Model of an ion on sidebands of two modes: lowest level of a sector

A doublet (σz = ±1, σ₊ = σ₋† = |↑⟩⟨↓|) couples to untruncated oscillators a and b. In units of a's quantum,
H = a†a + b†b + 0.1σz + 0.2(a²σ₊ + a†²σ₋) + 0.4(b†σ₊ + bσ₋).
Enclose the lowest energy E among the states that H connects to |1,0,↓⟩ (one quantum in a, none in b).

Bounds are rounded outwards (lower ones down, upper ones up). Gaps, misses and percentage errors come from the printed numbers.

a²σ₊ annihilates |1,0,↓⟩, and b†σ₊ and a†²σ₋ alternately generate |1,0,↓⟩, |1,1,↑⟩, |3,1,↓⟩, |3,2,↑⟩, |5,2,↓⟩, …. In this chain d(n) = ⟨n|H|n⟩ and β(n) = ⟨n−1|H|n⟩², counting sites from 0.
|2j+1,j,↓⟩: d(2j) = (2j+1) + j − 0.1 = 3j + 0.9, β(2j) = 0.04(2j+1)(2j).
|2j+1,j+1,↑⟩: d(2j+1) = (2j+1) + (j+1) + 0.1 = 3j + 2.1, β(2j+1) = 0.16(j+1).
Thus d = 0.9, 2.1, 3.9, 5.1, 6.9, 8.1, 9.9, 11.1, … and β = 0, 0.16, 0.24, 0.32, 0.8, 0.48, 1.68, 0.64, ….

For any weight q > 0, a link can lower the energy by at most qψ(n)² + (β/q)ψ(n−1)², by a completed square. So H ≥ diag R, with R(n) = d(n) − q(n) − β(n+1)/q(n+1) and q(0) = 0. The weights q(2j) = 2j+1 and q(2j+1) = 1.25(j+1) give, for n ≥ 1,
R(2j) = 3j + 0.9 − (2j+1) − 0.128 = j − 0.228,
R(2j+1) = 3j + 2.1 − 1.25(j+1) − 0.04(2j+2) = 1.67j + 0.77.
So R = 0.772, 0.77, 0.772, 2.44, 1.772, … and E ≥ R(1) = 0.77.

Now keep sites 0 to 3 exact. For the tail, q(2j) = 2j+1 and q(2j+1) = 2(j+1) give, for n ≥ 1,
R(2j) = 3j + 0.9 − (2j+1) − 0.08 = j − 0.18,
R(2j+1) = 3j + 2.1 − 2(j+1) − 0.04(2j+2) = 0.92j + 0.02.
Beyond site 3, R(n) ≥ R(4) = 1.82 ≥ x = 0.7718, so there the pivots of H − x, eliminated inwards by p(n) = d(n) − x − β(n+1)/p(n+1), are at least q(n). From q(4) = 5, rounding down:
p(3): 4.3282 − 0.8/5 → 4.1682
p(2): 3.1282 − 0.32/4.1682 → 3.0514
p(1): 1.3282 − 0.24/3.0514 → 1.2495
p(0): 0.1282 − 0.16/1.2495 → 0.0001
All are positive, so E ≥ 0.7718. The state ψ = (100, −32, 5, −1) has Σψ² = 11050 and Σdψ² = 9000 + 2150.4 + 97.5 + 5.1 = 11253, and the links subtract 2(3200√0.16 + 160√0.24 + 5√0.32) ≥ 2722.4, so ⟨H⟩ ≤ (11253 − 2722.4)/11050 ≤ 0.772.

The coupling lowers the level by S = d(0) − E ≈ 0.128. Each row is a separate certificate, whose pivots keep more digits than the worked ones.
last site kept | lower (pivots) | upper (chain cut there) | gap/S | time
1 | 0.7718 | 0.7789 | 0.055 | 4 ms
2 | 0.77193 | 0.77212 | 0.0015 | 4 ms
3 | 0.7719390 | 0.7719459 | 5.4e-5 | 4 ms
4 | 0.771940312 | 0.771940388 | 5.9e-7 | 4 ms

The bound 0.77 misses by 1.5% of S, of which 97.3% is ⟨R⟩ − R(1) and 2.7% the dropped squares. Uncertified, ⟨a†a⟩ ≈ 1.00, ⟨b†b⟩ ≈ 0.0952 and ⟨σz⟩ ≈ −0.814.

Second-order perturbation theory about site 0 gives 0.9 − 0.16/1.2 ≈ 0.766667, which is too low by 4.1% of S. Fourth order adds (0.16/1.2²)(0.16/1.2 − 0.24/3) ≈ 0.005926, and the sum, 0.772593, is too high by 0.51% of S.

With the couplings scaled by λ, new round weights, and the miss and S taken from each row's upper bound:
λ | bound from the least R | E | its miss/S
0.25 | 0.89000 | [0.89168, 0.89169] | 20%
0.5 | 0.86000 | [0.86702, 0.86703] | 21%
1.5 | 0.6120 | [0.6235, 0.6236] | 4.2%
2 | 0.3880 | [0.4311, 0.4312] | 9.2%
3 | −0.1200 | [−0.0622, −0.0621] | 6.0%